Ising square pyramid of five spins with a mode that reaches one spin

With Pauli matrices X, Y, Z, and no cut-off on the quanta, whose energy is the unit,
H = h + a†a + gV(a + a†), g = 2,
h = 0.25(X₁ + X₂ + X₃ + X₄ + X₅) + 0.25(Z₁Z₂ + Z₁Z₃ + Z₁Z₄ + Z₁Z₅ + Z₂Z₃ + Z₂Z₅ + Z₃Z₄ + Z₄Z₅),
V = Z₅.
Enclose the lowest energy E.

Bounds are rounded outwards (lower ones down, upper ones up). Gaps come from the printed numbers.

h has the lowest level −1.608. With |A|² = A†A, dropping |a + gV|² leaves h − 4V² ≥ −5.609, where
V² = 1.
The bound ignores the commutators
C = [h, V] = −0.5iY₅,
D = [V, C] = −X₅,
C†C = 0.25.

Eigenstates have ⟨[H, Va]⟩ = ⟨(C − V)a − gV²⟩ = 0. Adding cg times this and its adjoint turns the square into |a + g(1 − c)V − gcC|², and leaves h − g²[(1 + c²)V² − c(1 − c)D + c²C†C]. Its lowest level, a lower bound on E for any c, is at least −5.558 at c = 0.02, −5.537 at 0.03, −5.507 at 0.05, −5.570 at 0.1 and −5.729 at 0.15 (near the best of eleven values tried, 10 ms in all). For c = 0.05 the operator is
h − 4.01V² + 0.19D − 0.01C†C = −4.0125 + 0.25(X₁ + X₂ + X₃ + X₄) + 0.06X₅ + 0.25(Z₁Z₂ + Z₁Z₃ + Z₁Z₄ + Z₁Z₅ + Z₂Z₃ + Z₂Z₅ + Z₃Z₄ + Z₄Z₅).

The adiabatic bound works with the coordinate q = (a + a†)/2 instead. The zero-point energy of an oscillator of frequency κ gives a†a ≥ (1 − κ²)q² − (1 − κ)/2, and what is left can be minimized at each q. The lowest level of h + 4qV is concave in q, so it lies above its chords, and its slope is at most 4 in size. At q = 0, ±0.4, …, ±2.4 it is at least −1.609, −3.088, −4.681, −6.278, −7.877, −9.476, −11.075. With κ = 0.05 the worst piece is −1.481 − 3.9975q + 0.9975q² − 0.475, at q ≈ 2.004, so E ≥ −5.962. A finer and wider grid gives −5.961 at κ = 0.05, and a coherent state at q = 2 gives E ≤ −5.475.

Ritz gives −3.068 with 1 quantum, −3.924 with 2, −4.848 with 4, −5.414 with 8 and −5.475699 with 16. From below, E ≥ x if every 32×32 pivot Fₙ = h + n − x − (n + 1)g²VFₙ₊₁⁻¹V is positive, where a completed square shows Fₙ ≥ n/2 for large n. With that and Ritz at 37 quanta, E is in [−5.4757106, −5.4757105] (0.1 s). Relative to the shift from h's level (≈ 3.87) the gaps are 3.4% (square), 0.81% (commutator) and 13% (adiabatic).

uncertified means | h | D
lowest level at c = 0 | −1.61 | 0.72
at c = 0.05 | −1.58 | 0.44
Ritz state, with ⟨a†a⟩ ≈ 4.0 | −1.48 | 0.03

As g varies, with the lower bounds on the left:
g | square | commutator (c) | adiabatic (κ) | E | coherent state
0.5 | −1.859 | −1.843 (0.2) | −2.085 (0.55) | [−1.812, −1.811] | −1.758
1 | −2.609 | −2.555 (0.15) | −2.926 (0.25) | [−2.500, −2.499] | −2.484
1.5 | −3.859 | −3.768 (0.1) | −4.201 (0.1) | [−3.730, −3.729] | −3.728
2 | −5.609 | −5.507 (0.05) | −5.961 (0.05) | [−5.476, −5.475] | −5.475
3 | −10.609 | −10.486 (0.03) | −10.971 (0.05) | [−10.474, −10.473] | −10.473
4 | −17.609 | −17.505 (0.02) | −17.973 (0) | [−17.473, −17.472] | −17.472